Ground-state bootstrap of a Fermi–Pasta–Ulam–Tsingou chain with fixed ends

On the whole of ℝ³, with ħ = 1, H = ½(p_x² + p_y² + p_z²) + V and
  V = −0.5[x² + (y − x)² + (z − y)² + z²] + 0.5[x⁴ + (y − x)⁴ + (z − y)⁴ + z⁴] − 0.5x².
Bound the ground energy E₀ on both sides.

Bounds, including derived ones, are rounded outwards (lower ones down, upper ones up). Widths, growth factors and percentages come from the printed numbers, and keep two significant digits.

Expanded, V = x⁴ − 2x³y + 3x²y² − 2xy³ + y⁴ − 2y³z + 3y²z² − 2yz³ + z⁴ − 1.5x² + xy − y² + yz − z². The ground state is invariant under (x, y, z) → (−x, −y, −z). The partial derivatives of V are
  V_x = 4x³ − 6x²y + 6xy² − 2y³ − 3x + y
  V_y = −2x³ + 6x²y − 6xy² + 4y³ − 6y²z + 6yz² − 2z³ + x − 2y + z
  V_z = −2y³ + 6y²z − 6yz² + 4z³ + y − 2z
Stationarity, ⟨[H, O]⟩ = 0, gives
  O = xp_x: ⟨p_x²⟩ = 4⟨x⁴⟩ − 6⟨x³y⟩ + 6⟨x²y²⟩ − 2⟨xy³⟩ − 3⟨x²⟩ + ⟨xy⟩
  O = yp_y: ⟨p_y²⟩ = −2⟨x³y⟩ + 6⟨x²y²⟩ − 6⟨xy³⟩ + 4⟨y⁴⟩ − 6⟨y³z⟩ + 6⟨y²z²⟩ − 2⟨yz³⟩ + ⟨xy⟩ − 2⟨y²⟩ + ⟨yz⟩
  O = zp_z: ⟨p_z²⟩ = −2⟨y³z⟩ + 6⟨y²z²⟩ − 6⟨yz³⟩ + 4⟨z⁴⟩ + ⟨yz⟩ − 2⟨z²⟩
  O = xp_y − yp_x: −2⟨x⁴⟩ + 2⟨x³y⟩ − 2⟨xy³⟩ − 6⟨xy²z⟩ + 6⟨xyz²⟩ − 2⟨xz³⟩ + 2⟨y⁴⟩ + ⟨x²⟩ + ⟨xy⟩ + ⟨xz⟩ − ⟨y²⟩ = 0
  O = xp_z − zp_x: −4⟨x³z⟩ + 6⟨x²yz⟩ − 2⟨xy³⟩ − 6⟨xyz²⟩ + 4⟨xz³⟩ + 2⟨y³z⟩ + ⟨xy⟩ + ⟨xz⟩ − ⟨yz⟩ = 0
So E₀ = ⟨ε⟩, with ε = 3x⁴ − 6x³y + 9x²y² − 6xy³ + 3y⁴ − 6y³z + 9y²z² − 6yz³ + 3z⁴ − 3x² + 2xy − 2y² + 2yz − 2z².

Every state has ⟨O†O⟩ ≥ 0, and the ground state also has ⟨O†[H, O]⟩ ≥ 0, as O cannot lower its energy. For O = ∂_x + W, with a polynomial W, these are ⟨P⟩ ≥ 0 and ⟨N⟩ ≥ 0, where
  P = xV_x + W² − W_x, N = ½V_xx − 2WV_x + 0.5|∇W|², and likewise in the other variables.

From below:
  O = ∂_x + 0.7x − 0.4y − 0.1z: P₁ = 4x⁴ − 6x³y + 6x²y² − 2xy³ − 2.51x² + 0.44xy − 0.14xz + 0.16y² + 0.08yz + 0.01z² − 0.7
  O = ∂_y − 0.4x + y − 0.4z: P₂ = −2x³y + 6x²y² − 6xy³ + 4y⁴ − 6y³z + 6y²z² − 2yz³ + 0.16x² + 0.2xy + 0.32xz − y² + 0.2yz + 0.16z² − 1
  O = ∂_z − 0.1x − 0.4y + 0.9z: P₃ = −2y³z + 6y²z² − 6yz³ + 4z⁴ + 0.01x² + 0.08xy − 0.18xz + 0.16y² + 0.28yz − 1.19z² − 0.9
  ε − 0.5P₁ − 0.5P₂ − 0.5P₃ = x⁴ − 2x³y + 3x²y² − 2xy³ + y⁴ − 2y³z + 3y²z² − 2yz³ + z⁴ − 1.83x² + 1.64xy − 1.66y² + 1.72yz − 1.49z² + 1.3
This equals −0.16 + vᵀGv, where the positive pivots of G's Gaussian elimination show that it is a sum of squares:
  v = (z², yz, y², xy, x², 1), G = [1, −1, 0.46, 0, 0, −0.745; −1, 2.08, −1, 0, 0, 0.86; 0.46, −1, 1, −1, 0.52, −0.83; 0, 0, −1, 1.96, −1, 0.82; 0, 0, 0.52, −1, 1, −0.915; −0.745, 0.86, −0.83, 0.82, −0.915, 1.46], pivots ≈ 1.0, 1.1, 0.52, 0.031, 0.48, 0.046
Hence E₀ ≥ −0.16.

From above:
  O = ∂_x + 3x − 0.2y − 0.2z: N₄ = −24x⁴ + 37.6x³y + 1.6x³z − 38.4x²y² − 2.4x²yz + 14.4xy³ + 2.4xy²z − 0.8y⁴ − 0.8y³z + 24x² − 13.2xy − 1.2xz + 3.4y² + 0.4yz + 3.04
  O = ∂_y − 0.2x + 3.3y − 0.1z: N₅ = −0.8x⁴ + 15.6x³y − 0.4x³z − 42x²y² + 1.2x²yz + 41.2xy³ − 3.6xy²z + 2.4xyz² − 0.8xz³ − 26.4y⁴ + 40.4y³z − 40.8y²z² + 14.4yz³ − 0.4z⁴ + 3.4x² − 13.4xy + 0.6xz + 19.2y² − 13yz + 3.2z² + 4.47
  O = ∂_z − 0.2x − 0.1y + 3.1z: N₆ = −0.8xy³ + 2.4xy²z − 2.4xyz² + 1.6xz³ − 0.4y⁴ + 13.6y³z − 38.4y²z² + 38yz³ − 24.8z⁴ + 0.4xy − 0.8xz + 3.2y² − 12.6yz + 18.4z² + 3.83
  −ε − 0.15N₄ − 0.14N₅ − 0.14N₆ = 0.712x⁴ − 1.824x³y − 0.184x³z + 2.64x²y² + 0.192x²yz − 1.816xy³ − 0.192xy²z − 0.112xz³ + 0.872y⁴ − 1.44y³z + 2.088y²z² − 1.336yz³ + 0.528z⁴ − 1.076x² + 1.8xy + 0.208xz − 1.646y² + 1.524yz − 1.024z² − 1.618
This equals −2.65 + vᵀGv:
  v = (z², yz, y², xz, xy, x², 1), G = [0.528, −0.668, 0.39, −0.056, −0.1, −0.03, −0.512; −0.668, 1.308, −0.72, 0.1, 0.03, −0.03, 0.762; 0.39, −0.72, 0.872, −0.126, −0.908, 0.44, −0.823; −0.056, 0.1, −0.126, 0.06, 0.126, −0.092, 0.104; −0.1, 0.03, −0.908, 0.126, 1.76, −0.912, 0.9; −0.03, −0.03, 0.44, −0.092, −0.912, 0.712, −0.538; −0.512, 0.762, −0.823, 0.104, 0.9, −0.538, 1.032], pivots ≈ 0.53, 0.46, 0.47, 0.042, 0.076, 0.041, 0.035
Hence E₀ ≤ 2.65.

Give weight 1 to x, y and z and weight 2 to each momentum. Both conditions, for all O up to a total weight, and stationarity, for products of two such O, form a semidefinite program in the moments. Its least and greatest ⟨H⟩ bound E₀, and its duals are checked exactly. The width between the bounds is relative to the zero-point energy, E₀ − min V ≈ 2.01.

constraints | free moments | lower | upper | width | seconds
⟨V⟩ with position moments only | 21 | −0.8505 | none | — | 0.02
weight 2, without ⟨O†[H, O]⟩ ≥ 0 | 18 | −0.09 | none | — | 0.04
weight 2 (13 operators) | 18 | −0.09 | 2.15 | 1.1 | 0.04
weight 3 (32 operators) | 52 | 1.133 | 1.38 | 0.12 | 0.2
weight 4 (71 operators) | 109 | 1.15484 | 1.1646 | 0.0049 | 4
weight 5 (140 operators) | 225 | 1.1551914 | 1.155268 | 3.8×10⁻⁵ | 36

Trial states give E₀ ≤ 1.46 (Hartree product) and E₀ ≤ 1.1551963 (24 oscillator states a variable). The bootstrap's upper bound passes the first at weight 3.

With constraints left out at weight 4, each bound's distance from the opposite end of the best interval, [1.1551914, 1.1551963], grows by the factor in brackets:

restriction | lower | upper
no product of two momenta | 1.1523 (×8.1) | 1.170 (×1.6)
no O above weight 2 mixes variables | 0.81 (×970) | 1.80 (×69)
⟨O†[H, O]⟩ ≥ 0 only to weight 3, stationarity kept | 1.133 (×62) | 1.38 (×24)
⟨O†O⟩ only to weight 3 | 1.136 (×54) | 1.29 (×14)
no O of weight 4 acts on y | 1.1482 (×20) | 1.27 (×12)

The same constraints bound other means. The further columns are uncertified.

mean of | certified at weight 4 | a loose optimum at weight 2, without ⟨O†[H, O]⟩ ≥ 0 | Hartree product state
x² | [0.492, 0.506] | 0.9657 | 0.36
y² | [0.432, 0.445] | 0.80 | 0.23
z² | [0.3917, 0.3973] | 0.72 | 0.31
xy | [0.207, 0.220] | 0.47 | 0 within 10⁻⁴
yz | [0.1624, 0.1703] | 0.35 | 0 within 10⁻⁴
xz | [0.1052, 0.1144] | 0.27 | 0 within 10⁻⁴
x⁴ | [0.608, 0.628] | 0.9340 | 0.33
p_x² | [0.698, 0.713] | 0.36 | 0.74

The loose optimum has ⟨x⁴⟩/⟨x²⟩² = 1.00, while the true ratio is in [2.37, 2.60]. A Gaussian with variances 0.33, 0.23 and 0.29 gives E₀ ≤ 1.504, above the best upper bound by 17% of the zero-point energy. The harmonic approximation min V + ½Σω, with min V ≈ −0.850 and ω ≈ 1.28, 2.04, 2.82, gives 2.22, which is provably too high.